Closed-form bounds for a C₂₁H₁₅ radical with four hexagons in the Hubbard model

The molecule is C₂₁H₁₅, with the SMILES [CH2]c1cc(-c2ccccc2)cc2cc3ccccc3cc12. Its 21 carbons, numbered in that order, have one π orbital each, and the 24 bonds are 1–2–…–10, 11–12–…–21, 2–21, 4–11, 5–10, 12–21 and 14–19. The Hamiltonian is H = −t Σ hᵢⱼ + U Σ nᵢ↑nᵢ↓, where hᵢⱼ = Σσ (c†ᵢσ cⱼσ + h.c.) hops along a bond. Here t = 1 and U = 3, so energies are in units of t.

We bracket E₀, the lowest energy of this finite lattice model with 21 π electrons, from the bond graph and its spectrum. Working figures are rounded, while bounds come from interval arithmetic.

Bounds are rounded outwards (lower ones down, upper ones up), and working figures to the nearest. Gaps and percentages come from the printed bounds.

The graph is bipartite, with the 11 atoms 1, 3, 5, 7, 9, 11, 13, 15, 17, 19 and 21 on one sublattice and 10 on the other, so by Lieb's theorem the ground state has spin 1/2. Its adjacency matrix A has one zero eigenvalue, and the others are ±x, where y = x² solves y¹⁰ − 24y⁹ + 242y⁸ − … + 168 = 0. So x = 2.4729, 2.2114, 1.9737, 1.5209, 1.5078, 1.2255, 1.0686, 1, 0.7769 and 0.5147. Dropping the repulsion gives E₀ ≥ −2Σx ≥ −28.545.

Langer and Mattis's bound splits H − 15.75 by spin, into two copies of Tσ + 0.75Σsᵢ(nᵢσ − ½), where Tσ is one spin's hopping and sᵢ = 2nᵢ,−σ − 1 = ±1 is conserved. With s the diagonal matrix of those signs, each is at least −½tr√(A² + 0.5625 − 0.75(As + sA)). Changing sign on one sublattice reverses only the last term, so by concavity it can be dropped:
E₀ ≥ 15.75 − tr√(A² + 0.5625) ≈ 15.75 − 2(2.5841 + 2.3351 + 2.1114 + 1.6958 + 1.6840 + 1.4368 + 1.3055 + 1.2500 + 1.0798 + 0.9096) − 0.75 = −17.7842, and the certified bound is E₀ ≥ −17.785.

Counting closed walks avoids the eigenvalues. From tr A² = 48, Jensen's inequality gives E₀ ≥ 15.75 − 21√(16/7 + 0.5625) ≥ −19.691. The graph has 24 bonds, 34 two-bond paths, 47 three-bond paths, seven three-armed stars and four 6-cycles, so tr A⁴ = 2×24 + 4×34 = 184 and tr A⁶ = 2×24 + 12×34 + 6×47 + 12×7 + 12×4 = 870. The Gauss rule with these moments of y = x² has nodes at the roots of 60y² − 363y + 304, 1.004 and 5.046, with weights 14.341 and 6.659. It can only overestimate √(y + 0.5625), whose fourth derivative is negative, so E₀ ≥ −17.970, which recovers 90% of the 1.906 that Jensen lost.

For upper bounds, let the two spins fill the negative levels of −A with opposite staggered potentials ±Δ. At Δ = 0.9, with ω = √(x² + Δ²), each eigenvalue ±x contributes −x²/ω to the hopping energy and Δ/ω to the total staggered moment.

x | eigenvalues | ω | x²/ω | Δ/ω
2.4729 | 2 | 2.6316 | 2.3238 | 0.3420
2.2114 | 2 | 2.3875 | 2.0483 | 0.3770
1.9737 | 2 | 2.1692 | 1.7958 | 0.4149
1.5209 | 2 | 1.7672 | 1.3089 | 0.5093
1.5078 | 2 | 1.7560 | 1.2947 | 0.5125
1.2255 | 2 | 1.5205 | 0.9877 | 0.5919
1.0686 | 2 | 1.3971 | 0.8173 | 0.6442
1.0000 | 2 | 1.3454 | 0.7433 | 0.6689
0.7769 | 2 | 1.1889 | 0.5077 | 0.7570
0.5147 | 2 | 1.0368 | 0.2555 | 0.8681
0.0000 | 1 | 0.9000 | 0.0000 | 1.0000

The hopping energy is −24.1660, and the moment per atom is m = 0.58912. Each atom's double occupancy is (1 − mᵢ²)/4, and uneven moments only lower the total, so this spin-density wave's repulsion is at most 15.75(1 − m²) ≈ 10.2838, and E₀ ≤ −13.882. A self-consistent unrestricted determinant reaches −13.966, with |n↑ − n↓| = 0.81 (1), 0.63 (3, 11, 13), 0.62 (20), 0.60 (15), 0.59 (18), 0.58 (6, 10), 0.57 (8, 16, 17), 0.56 (7, 9), 0.49 (2, 4, 21), 0.48 (5), 0.47 (12) and 0.46 (14, 19) on the atoms in brackets.

A product of singlets puts the six-electron ground state on the hexagons {2, 3, 4, 11, 12, 21}, {5, 6, 7, 8, 9, 10} and {14, 15, 16, 17, 18, 19} (at most −4.4333 each), and leaves one electron on each of atoms 1, 13 and 20. The other six bonds average to zero, so E₀ ≤ −13.299.

With the unrestricted determinant, −17.785 ≤ E₀ ≤ −13.966, a gap of 27% of that state's binding energy from separate atoms. The ground state is also a trial state at any other U′, with energy E₀ + (U′ − 3)D, where D = Σ⟨nᵢ↑nᵢ↓⟩. Langer and Mattis's bound is −28.545 at U′ = 0 and −9.239 at U′ = 9, so (−9.239 + 13.966)/6 ≤ D ≤ (−13.966 + 28.545)/3. The mean double occupancy D/21 therefore lies between 0.037 and 0.232.